At which order in the interaction does each density-matrix bound fail? Xenon trioxide (XeO₃) with Xe–O at 2.1 Å, (6e, 6o)

The model geometry is C3v, with these bond lengths in Å: each Xe–O 1.75. Angle: O1–Xe–O2 107°. From there Xe–O1, Xe–O2 and Xe–O3 are set to 2.1 Å, the pieces moving rigidly. H is the Coulomb Hamiltonian of 6 electrons in the 6 active orbitals of a ¹A′ CASSCF/def2-SVP (core potential on Xe) solution, with 22 inner orbitals (14 a′, 8 a″) kept full. The orbitals listed are the canonical Hartree–Fock orbitals of this H. This finite model is defined by its integrals in double precision, and its lower bounds say nothing about the continuum.

Orbitals (Cs labels; main atomic weights):
1 (a′): π*(Xe–O); Xe 5p 48%, O 2s 24%
2 (a′): σ(Xe–O1); Xe 5p 48%, O1 2p 19%, O1 2s 13%
3 (a″): σ(Xe–O2, Xe–O3); Xe 5p 48%, O2/O3 2p 29%
4 (a′): σ*(Xe–O); O 2p 78%, Xe 5p 11%
5 (a′): σ*(Xe–O1); O1 2p 43%, Xe 5p 26%
6 (a″): σ*(Xe–O2, Xe–O3); O2/O3 2p 64%, Xe 5p 26%

The determinant Φ with occupations |222000⟩ lies at −552.0980 hartree. E is H's lowest singlet eigenvalue, in millihartree (mEh) from there, and −E will be called the correlation energy. Now let F be Φ's Fock operator and H(λ) = F + λ(H − F), with integrals again in double precision. E(λ) is its lowest singlet eigenvalue minus ⟨Φ|H(λ)|Φ⟩. How do the lower bounds on E(λ)/λ² depend on λ?

Energy bounds are rounded outwards (lower ones down, upper ones up). The gaps and percentages that follow come from the printed numbers, and are rounded up where marked ≤.

⟨H⟩ is linear in the one- and two-electron density matrices (the moments), so its minimum under conditions that every state obeys is a lower bound, here certified in interval arithmetic. The minimizing moments are called the optimum. With annihilators a, occupations n = a†a and their total N, ⟨B†B⟩ ≥ 0 for any linear combination B of monomials aa (D), a†a† (Q) or a†a (G). For aaa (T1) or a†aa (T2), the three-electron terms cancel in ⟨B†B + BB†⟩ ≥ 0. The moments are spin-invariant, and obey the sum rules ⟨X(N − 6)⟩ = ⟨XS_z⟩ = 0 for X = 1 or a†a.

The orbital energies are −657, −591, −591, 71, 79, 79 mEh. As λ → 0, E/λ² tends to the MP2 energy. In it, moving electrons i,j → a,b gives −c(x² + y² − xy)/Δ, with the repulsion integrals x = (i,a|j,b) and y = (i,b|j,a), the rise Δ in orbital energies, and c = 1, 2 or 4 orderings of the indices. The largest terms are:
3,3 → 6,6: (3,6|3,6) = 95, so −95²/1340 = −6.7
2,2 → 5,5: (2,5|2,5) = 95, so −95²/1340 = −6.7
1,3 → 4,6: (1,4|3,6) = 51 and (1,6|3,4) = 41, so −4×(51² + 41² − 51×41)/1398 = −6.3
1,2 → 4,5: (1,4|2,5) = −51 and (1,5|2,4) = −41, so −4×(51² + 41² − 51×41)/1398 = −6.3
2,3 → 5,6: (2,5|3,6) = −37 and (2,6|3,5) = −28, so −4×(37² + 28² − 37×28)/1340 = −3.3
2,3 → 4,6: (2,4|3,6) = −33 and (2,6|3,4) = −33, so −4×(33² + 33² − 33×33)/1332 = −3.3
1,1 → 4,4: (1,4|1,4) = 62, so −62²/1456 = −2.6
From unrounded integrals, all terms add up to −48.87 (uncertified).

Bounds on E/λ², from above by the numerically exact full-CI state Ψ, with each gap as a share of that correlation energy. Pauli caps each spin orbital at one electron, and – was not solved.
λ | weight of Φ | upper | D+Pauli | DQ | DG | DQG | DQG+T1 | DQG+T1+T2
1/32 | 0.99996 | −49.4708 | −15036 (30294%) | −123.5 (150%) | −51.438 (4.0%) | −51.066 (3.2%) | −49.5928 (0.25%) | –
1/16 | 0.99985 | −50.0827 | −7608 (15091%) | −123.7 (147%) | −52.11 (4.0%) | −51.704 (3.2%) | −50.1998 (0.23%) | –
1/8 | 0.9994 | −51.3553 | −3896 (7486%) | −124.3 (142%) | −53.50 (4.2%) | −53.032 (3.3%) | −51.4622 (0.21%) | −51.3555 (≤ 0.00039%)
1/4 | 0.9973 | −54.1137 | −2045 (3679%) | −125.4 (132%) | −56.52 (4.4%) | −55.916 (3.3%) | −54.2052 (0.17%) | −54.1140 (0.00055%)
1/2 | 0.9862 | −60.6575 | −1131 (1765%) | −128.5 (112%) | −63.70 (5.0%) | −62.77 (3.5%) | −60.7726 (0.19%) | −60.6593 (0.0030%)
1 | 0.907 | −79.9377 | −694 (768%) | −142.6 (78%) | −84.89 (6.2%) | −82.83 (3.6%) | −80.282 (0.43%) | −79.9591 (0.027%)
2 | 0.080 | −182.7413 | −517 (183%) | −428 (134%) | −188.24 (3.0%) | −187.90 (2.8%) | −183.272 (0.29%) | −182.8890 (0.081%)
−1/2 | 0.9937 | −41.0472 | −1627 (3864%) | −122.3 (198%) | −42.530 (3.6%) | −42.310 (3.1%) | −41.2368 (0.46%) | −41.0480 (0.0019%)
−1 | 0.981 | −35.5006 | −1031 (2804%) | −142.9 (303%) | −36.865 (3.8%) | −36.574 (3.0%) | −35.732 (0.65%) | −35.5038 (0.0090%)
seconds at λ = 1 | – | – | 0.03 | 0.05 | 0.06 | 0.08 | 0.1 | 0.7

If a gap in E goes as λᵖ, then doubling λ multiplies the gap in E/λ² by 2ᵖ⁻².
conditions | λ | p
D+Pauli | 1/32 to 1/16 | 2 + log₂(7557.9173/14986.5292) = 1.0
DQ | 1/32 to 1/16 | 2 + log₂(73.6173/74.0292) = 2.0
DG | 1/32 to 1/16 | 2 + log₂(2.0273/1.9672) = 2.0
DQG | 1/32 to 1/16 | 2 + log₂(1.6213/1.5952) = 2.0
DQG+T1 | 1/32 to 1/16 | 2 + log₂(0.1171/0.1220) = 1.9
DQG+T1+T2 | 1/2 to 1 | 2 + log₂(0.0214/0.0018) = 5.6
To judge by these couplings: D+Pauli fails already at first order; DQ, DG, DQG and DQG+T1 get the second-order (MP2) term wrong; DQG+T1+T2 has an error that falls much faster than λ².

An eigenvalue is the least value of a condition's mean square over B with coefficients of norm 1. These are uncertified, like the moments below (– if above −10⁻⁵).
λ | 1/8 | 1/4 | 1/2 | 1 | 2 | −1/2 | −1
G at the DQ optimum | −0.0095 | −0.038 | −0.15 | −0.65 | −2.0 | −0.10 | −0.31
T1 at the DQG optimum | −0.00004 | −0.00018 | −0.00094 | −0.0070 | −0.15 | −0.00039 | −0.0012
T2 at the DQG optimum | −0.00007 | −0.00032 | −0.0017 | −0.012 | −0.28 | −0.00072 | −0.0022

At λ = 1/4, the DQ optimum violates G, for example on orbitals 4 [σ*(Xe–O)] and 6 [σ*(Xe–O2, Xe–O3)]. Take B₁ = a†₆↑a₄↓ and B₂ = a†₄↑a₆↓.
rounded mean of | Ψ | DQ
B₁†B₁ = n₄↓(1−n₆↑) = n₄↓ − n₄↓n₆↑ | 0.0007 | −0.0001
B₂†B₂ = (1−n₄↑)n₆↓ = n₆↓ − n₄↑n₆↓ | 0.0006 | −0.0001
B₁†B₂ = a†₄↓a₆↑a†₄↑a₆↓ = −a†₄↑a†₄↓a₆↓a₆↑ | −0.0004 | −0.0015
The last column's −0.0001 for B₁ is already impossible, and the cross term makes it worse. For B = B₁ + B₂, ⟨B†B⟩ = −0.0001 − 0.0001 − 2×0.0015 = −0.0032, against 0.0005 in Ψ.

At λ = 1/4, the DQG optimum violates T1, for example on orbitals 1 [π*(Xe–O)], 2 [σ(Xe–O1)], 4 [σ*(Xe–O)] and 5 [σ*(Xe–O1)]. Take B₁ = a₄↓a₂↑a₁↑ and B₂ = a₅↓a₂↑a₁↑ (braces are anticommutators).
rounded mean of | Ψ | DQG
{B₁†, B₁} = n₁↑n₂↑n₄↓ + (1−n₁↑)(1−n₂↑)(1−n₄↓) = 1 − n₁↑ − n₂↑ − n₄↓ + n₁↑n₂↑ + n₁↑n₄↓ + n₂↑n₄↓ | 0.00033 | 0.00013
{B₂†, B₂} = n₁↑n₂↑n₅↓ + (1−n₁↑)(1−n₂↑)(1−n₅↓) | 0.00017 | 0.00011
{B₁†, B₂} = [n₁↑n₂↑ − (1−n₁↑)(1−n₂↑)]a†₄↓a₅↓ = −(1 − n₁↑ − n₂↑)a†₄↓a₅↓ | 0.00022 | 0.00016
In the last column the cross term's size exceeds the Cauchy–Schwarz limit √(0.00013×0.00011) = 0.00012. For B = B₁ − B₂, ⟨B†B + BB†⟩ = 0.00013 + 0.00011 − 2×0.00016 = −0.00008, against 0.00006 in Ψ.

At λ = 1/4, the DQG optimum violates T2, for example on orbitals 1 [π*(Xe–O)] and 2 [σ(Xe–O1)]. Take B₁ = a†₁↓a₂↑a₁↑ and B₂ = a†₂↓a₂↑a₁↑.
rounded mean of | Ψ | DQG
{B₁†, B₁} = n₁↑(1−n₁↓)n₂↑ + (1−n₁↑)n₁↓(1−n₂↑) = n₁↓ − n₁↑n₁↓ + n₁↑n₂↑ − n₁↓n₂↑ | 0.000225 | 0.000176
{B₂†, B₂} = n₁↑n₂↑(1−n₂↓) + (1−n₁↑)(1−n₂↑)n₂↓ | 0.000195 | 0.000079
{B₁†, B₂} = −[n₁↑n₂↑ − (1−n₁↑)(1−n₂↑)]a†₂↓a₁↓ = (1 − n₁↑ − n₂↑)a†₂↓a₁↓ | −0.000190 | −0.000149
In the last column the cross term's size exceeds the Cauchy–Schwarz limit √(0.000176×0.000079) = 0.000118. For B = B₁ + B₂, ⟨B†B + BB†⟩ = 0.000176 + 0.000079 − 2×0.000149 = −0.000043, against 0.000040 in Ψ.

At λ = 2, the DQ optimum violates G, for example on orbitals 1 [π*(Xe–O)], 2 [σ(Xe–O1)], 4 [σ*(Xe–O)] and 5 [σ*(Xe–O1)]. Take B₁ = a†₄↓a₅↓ and B₂ = a†₁↑a₂↑.
rounded mean of | Ψ | DQ
B₁†B₁ = (1−n₄↓)n₅↓ = n₅↓ − n₄↓n₅↓ | 0.269 | 0.021
B₂†B₂ = (1−n₁↑)n₂↑ = n₂↑ − n₁↑n₂↑ | 0.280 | 0.021
B₁†B₂ = a†₅↓a₄↓a†₁↑a₂↑ = a†₁↑a†₅↓a₄↓a₂↑ | 0.207 | 0.475
In the last column the cross term's size exceeds the Cauchy–Schwarz limit √(0.021×0.021) = 0.021. For B = B₁ − B₂, ⟨B†B⟩ = 0.021 + 0.021 − 2×0.475 = −0.908, against 0.135 in Ψ.

At λ = −1, the DG optimum violates Q, for example on orbitals 1 [π*(Xe–O)], 2 [σ(Xe–O1)], 3 [σ(Xe–O2, Xe–O3)], 4 [σ*(Xe–O)], 5 [σ*(Xe–O1)] and 6 [σ*(Xe–O2, Xe–O3)]. Take B₁ = a†₁↑a†₁↓, B₂ = a†₂↑a†₅↓, B₃ = a†₃↑a†₆↓ and B₄ = a†₁↑a†₄↓.
rounded mean of | Ψ | DG
B₁†B₁ = (1−n₁↑)(1−n₁↓) = 1 − n₁↑ − n₁↓ + n₁↑n₁↓ | 0.0018 | 0.0031
B₂†B₂ = (1−n₂↑)(1−n₅↓) = 1 − n₂↑ − n₅↓ + n₂↑n₅↓ | 0.0036 | 0.0025
B₃†B₃ = (1−n₃↑)(1−n₆↓) = 1 − n₃↑ − n₆↓ + n₃↑n₆↓ | 0.0036 | 0.0025
B₄†B₄ = (1−n₁↑)(1−n₄↓) = 1 − n₁↑ − n₄↓ + n₁↑n₄↓ | 0.0026 | 0.0014
B₁†B₂ = a₁↓a₁↑a†₂↑a†₅↓ = a†₂↑a†₅↓a₁↓a₁↑ | 0.0001 | 0.0015
B₁†B₃ = a₁↓a₁↑a†₃↑a†₆↓ = a†₃↑a†₆↓a₁↓a₁↑ | −0.0001 | −0.0015
B₁†B₄ = −(1 − n₁↑)a†₄↓a₁↓ | −0.0003 | −0.0010
B₂†B₃ = a₅↓a₂↑a†₃↑a†₆↓ = a†₃↑a†₆↓a₅↓a₂↑ | 0.0012 | 0.0008
B₂†B₄ = a₅↓a₂↑a†₁↑a†₄↓ = a†₁↑a†₄↓a₅↓a₂↑ | 0.0017 | 0.0012
B₃†B₄ = a₆↓a₃↑a†₁↑a†₄↓ = a†₁↑a†₄↓a₆↓a₃↑ | −0.0017 | −0.0012
For B = B₁ − B₂ + B₃ + B₄, the last column gives ⟨B†B⟩ = 0.0031 + 0.0025 + 0.0025 + 0.0014 − 2×0.0015 − 2×0.0015 − 2×0.0010 − 2×0.0008 − 2×0.0012 − 2×0.0012 = −0.0049, against 0.0014 in Ψ.

The DQ gap is 13 times the DG gap with repulsion (λ = 1), and 79 times it with attraction (λ = −1).